Relaxation rate of a birth–death process with stimulated and spontaneous emission

A count n = 0, 1, 2, … rises by one at rate b(n) = 0.5n/(n + 1) + 0.5(n + 1) (saturating self-activation + stimulated and spontaneous emission) and falls by one at rate d(n) = 0.02n(n − 1)(n − 2) + 3n/(n + 1) (three-body loss + Michaelis–Menten removal). Bound the generator's gap Δ, with no cut-off on n.

Bounds are rounded outwards (lower ones down, upper ones up), and the constant B in Hardy's inequality is rounded up. Percentages come from the printed bounds.

For any observable f, the differences f(n+1) − f(n) decay under a tridiagonal matrix whose row n is −d(n), a(n) = b(n) + d(n+1), −b(n+1). Constants drop out, so its lowest level is Δ. A positive trial vector with successive ratios v(n) gives Chen's Barta-type bound Δ ≥ inf κ(n), κ = a(n) − d(n)/v(n−1) − b(n+1)v(n).
With v = 1, κ = (3n⁴ + 6n³ − 28n² − 81n + 75)/[50(n + 1)(n + 2)], and runs 0.75, −1/12, −0.172, −0.015, 91/300, 0.760, …. Its least value is at n = 2, and gives no bound.

From π(n+1)/π(n) = b(n)/d(n+1), the equilibrium π runs 0.48, 0.16, 0.10, 0.077, 0.064, 0.050, 0.034, 0.020, 0.0094, 0.0036, …, with median 1. Hardy's inequality gives Δ ≥ 1/(4B), where B is the largest product of a tail's probability and the resistance Σ1/(πb) between it and the median. From the unrounded π, the largest on each side are 1/b(0) = 2 for n = 0 and 0.18248 × 15.894 for n ≥ 4. So Δ ≥ 1/(4 × 2.91) ≥ 0.0859.

To force κ ≥ x, take p(n) = b(n+1)v(n) from the pivots p(n) = a(n) − x − b(n)d(n)/p(n−1). Long values of b, d and a are shown to five digits, but used unrounded:
n | b | d | a | p at x = 0.287, rounded down | at 0.288, up
0 | 0.5 | 0 | 2 | 1.713 | 1.712
1 | 1.25 | 1.5 | 3.25 | 1.8684 | 1.8668
2 | 11/6 | 2 | 1261/300 | 1.9538 | 1.9512
3 | 2.375 | 2.37 | 5.255 | 2.087 | 2.0823
4 | 2.9 | 2.88 | 6.6 | 2.311 | 2.3011
5 | 41/12 | 3.7 | 3523/420 | 2.6308 | 2.6064
6 | 55/14 | 174/35 | 3011/280 | 3.0427 | 2.9723
7 | 4.4375 | 6.825 | 13.824 | 3.5835 | 3.3468
8 | 89/18 | 704/75 | 3988/225 | 4.4859 | 3.569
9 | 5.45 | 12.78 | 4967/220 | 6.7636 | 2.7738
10 | 131/22 | 942/55 | 6271/220 | – | −8.5507
As p(9) ≥ b(10), continue with v = 1. Then κ(10 + j) − 0.287 ≥ (60j⁴ + 2520j³ + 38753j² + 256579j + 611416)/[1000(j + 11)(j + 12)] ≥ 0, so Δ ≥ 0.287. The pivot −8.5507 shows that a finite block has a level at or below 0.288, so Δ ≤ 0.288.

The same two tests, with x optimized:
pivots kept | tail v | Δ ≥ | Δ ≤ | width over the best upper bound | seconds
2 | 1 | none | 1.12 | – | 0.1
4 | 1 | 0.0730 | 0.518 | 155% | 0.1
6 | 1 | 0.207 | 0.343 | 47% | 0.1
8 | 1 | 0.2798 | 0.2961 | 5.7% | 0.1
10 | 1 | 0.28729 | 0.28837 | 0.38% | 0.1
12 | 1 | 0.287666 | 0.287706 | 0.014% | 0.1
14 | 1 | 0.287677 | 0.287679 | <0.001% | 0.1

So 0.287677 ≤ Δ ≤ 0.287679, a width of under 0.001% of the upper bound. Hardy reaches 30% of that bound. The test function n has ⟨b⟩/Var n ≈ 1.46/4.34, about 1.17 times that bound (uncertified).